A sum of squares for a Heisenberg magnet on a graph of six sites and nine bonds

Site i has spin sᵢ and spin vector Sᵢ (ħ = 1). Enclose the lowest eigenvalue E₀ of
  (a) H = 2S₁·S₂ + 2S₂·S₃ + 2S₂·S₄ + 2S₂·S₅ + 2S₂·S₆ + S₃·S₄ + S₃·S₆ + S₄·S₅ + S₅·S₆, with all spins 1/2
  (b) H = S₁·S₂ + S₂·S₃ + 3S₂·S₄ + S₂·S₅ + 3S₂·S₆ + S₃·S₄ + S₃·S₆ + S₄·S₅ + S₅·S₆, with all spins 1/2

Bounds are rounded outwards (lower ones down, upper ones up). Percentages come from the rounded numbers as printed.

(a) The aim is to write the energy as a constant plus squares A†A, whose means cannot be negative. Write [i j] for 4Sᵢ·Sⱼ. For spins ½, [i j]² = 3 − 2[i j] and [i j][j k] + [j k][i j] = 2[i k]. H is unchanged by the site permutations (3 4 5 6) and (3 5). Average the ground state over the group that these generate, and write ≃ between operators that then have equal means. Let K = 4H ≃ 2[1 2] + 8[2 3] + 4[3 4], and take
  A₁ = 1 − [1 3] − [1 4] − [1 5] − [1 6]
    A₁² = 13 − 4[1 3] − 4[1 4] − 4[1 5] − 4[1 6] + 2[3 4] + 2[3 5] + 2[3 6] + 2[4 5] + 2[4 6] + 2[5 6] ≃ 13 − 16[1 3] + 8[3 4] + 4[3 5]
  A₂ = 4 + [1 2] + [2 3] + [2 4] + [2 5] + [2 6]
    A₂² = 31 + 6[1 2] + 6[2 3] + 6[2 4] + 6[2 5] + 6[2 6] + 2[1 3] + 2[1 4] + 2[1 5] + 2[1 6] + 2[3 4] + 2[3 5] + 2[3 6] + 2[4 5] + 2[4 6] + 2[5 6] ≃ 31 + 6[1 2] + 24[2 3] + 8[1 3] + 8[3 4] + 4[3 5]
Let W = A₁² + 2A₂², and compare it with the energy term by term:
operator | coefficient in W | in 6K
[1 2] | 2·6 = 12 | 12
[2 3] | 2·24 = 48 | 48
[3 4] | 8 + 2·8 = 24 | 24
[1 3] | −16 + 2·8 = 0 | 0
[3 5] | 4 + 2·4 = 12 | 0
1 | 13 + 2·31 = 75 | 0
So 6K ≃ W − 75 − 12[3 5]. As ⟨W⟩ ≥ 0 and each bracket is −3 or 1, 4E₀ ≥ (−75 − 12)/6 = −29/2 = −14.5.

For an upper bound, take the state with
  S₃ + S₅ (spin 1) and S₄ + S₆ (spin 1) coupled to spin 0, with scalar product −2
  the singlet S₁·S₂ = −3/4
In a group of sites at its largest spin p, Sᵢ acts as sᵢ/p times the group's spin, and an inner bond gives sᵢsⱼ. A bond between separate factors of the state gives ⟨Sᵢᶻ⟩⟨Sⱼᶻ⟩. This gives ⟨H⟩ = 2·(−3/4) − 1/2 − 1/2 − 1/2 − 1/2 = −7/2 = −3.5.

Hence −3.625 ≤ E₀ ≤ −3.5, a gap of 3.6% of the trial energy's depth below the spectrum's mean (at 0). Numerically (uncertified) E₀ ≈ −3.5000, so the lower bound has all of the slack.

(b) H is unchanged by the site permutations (3 5) and (4 6). Average the ground state over the group that these generate, and write ≃ between operators that then have equal means. Let K = 4H ≃ [1 2] + 2[2 3] + 6[2 4] + 4[3 4], and take
  A₁ = 11 + 3[2 6] + 2[3 6] + 2[5 6]
    A₁² = 172 + 48[2 6] + 36[3 6] + 36[5 6] + 12[2 3] + 12[2 5] + 8[3 5] ≃ 172 + 48[2 4] + 72[3 4] + 24[2 3] + 8[3 5]
  A₂ = 11 + [1 2] + [2 3] + 2[2 4] + 2[2 6]
    A₂² = 151 + 20[1 2] + 20[2 3] + 36[2 4] + 36[2 6] + 2[1 3] + 4[1 4] + 4[1 6] + 4[3 4] + 4[3 6] + 8[4 6] ≃ 151 + 20[1 2] + 20[2 3] + 72[2 4] + 2[1 3] + 8[1 4] + 8[3 4] + 8[4 6]
Let W = A₁² + A₂²:
operator | in W | in 20K
[1 2] | 20 | 20
[2 3] | 24 + 20 = 44 | 40
[2 4] | 48 + 72 = 120 | 120
[3 4] | 72 + 8 = 80 | 80
[3 5] | 8 | 0
[1 3] | 2 | 0
[1 4] | 8 | 0
[4 6] | 8 | 0
1 | 172 + 151 = 323 | 0
So 20K ≃ W − 323 − 4[2 3] − 8[3 5] − 2[1 3] − 8[1 4] − 8[4 6]. Thus 4E₀ ≥ (−323 − 4 − 8 − 2 − 8 − 8)/20 = −17.65.

For an upper bound, take 3a − 3b + 2c, where a = (1,5)(2,4)(3,6), b = (1,3)(2,6)(4,5), c = (1,2)(3,4)(5,6) are products of singlets (↑↓ − ↓↑)/√2. Between two of them, Sᵢ·Sⱼ is −3/4 or 3/4 times the overlap if their bonds link i to j in an odd or even number of steps, and otherwise 0. So
  ⟨a|H|a⟩ = (3/4)(−3 − 1) = −3
  ⟨a|b⟩ = −1/4, ⟨a|H|b⟩ = (−3/16)(−1 + 1 − 3 + 1 − 3 − 1 − 1 − 1 − 1) = 27/16
  ⟨a|c⟩ = 1/4, ⟨a|H|c⟩ = (3/16)(−1 + 1 − 3 + 1 − 3 − 1 − 1 − 1 − 1) = −27/16
  ⟨b|H|b⟩ = (3/4)(−3 − 1) = −3
  ⟨b|c⟩ = −1/4, ⟨b|H|c⟩ = (−3/16)(−1 + 1 − 3 + 1 − 3 − 1 − 1 − 1 − 1) = 27/16
  ⟨c|H|c⟩ = (3/4)(−1 − 1 − 1) = −9/4
and ⟨H⟩ = [9·(−3) − 18·(27/16) + 12·(−27/16) + 9·(−3) − 12·(27/16) + 4·(−9/4)]/[9 − 18·(−1/4) + 12·(1/4) + 9 − 12·(−1/4) + 4] = −1071/260 ≤ −4.1192.

Hence −4.4125 ≤ E₀ ≤ −4.1192, a gap of 7.1% of the trial energy's depth below the spectrum's mean (at 0). Numerically E₀ ≈ −4.1642, so the lower bound has 85% of the slack.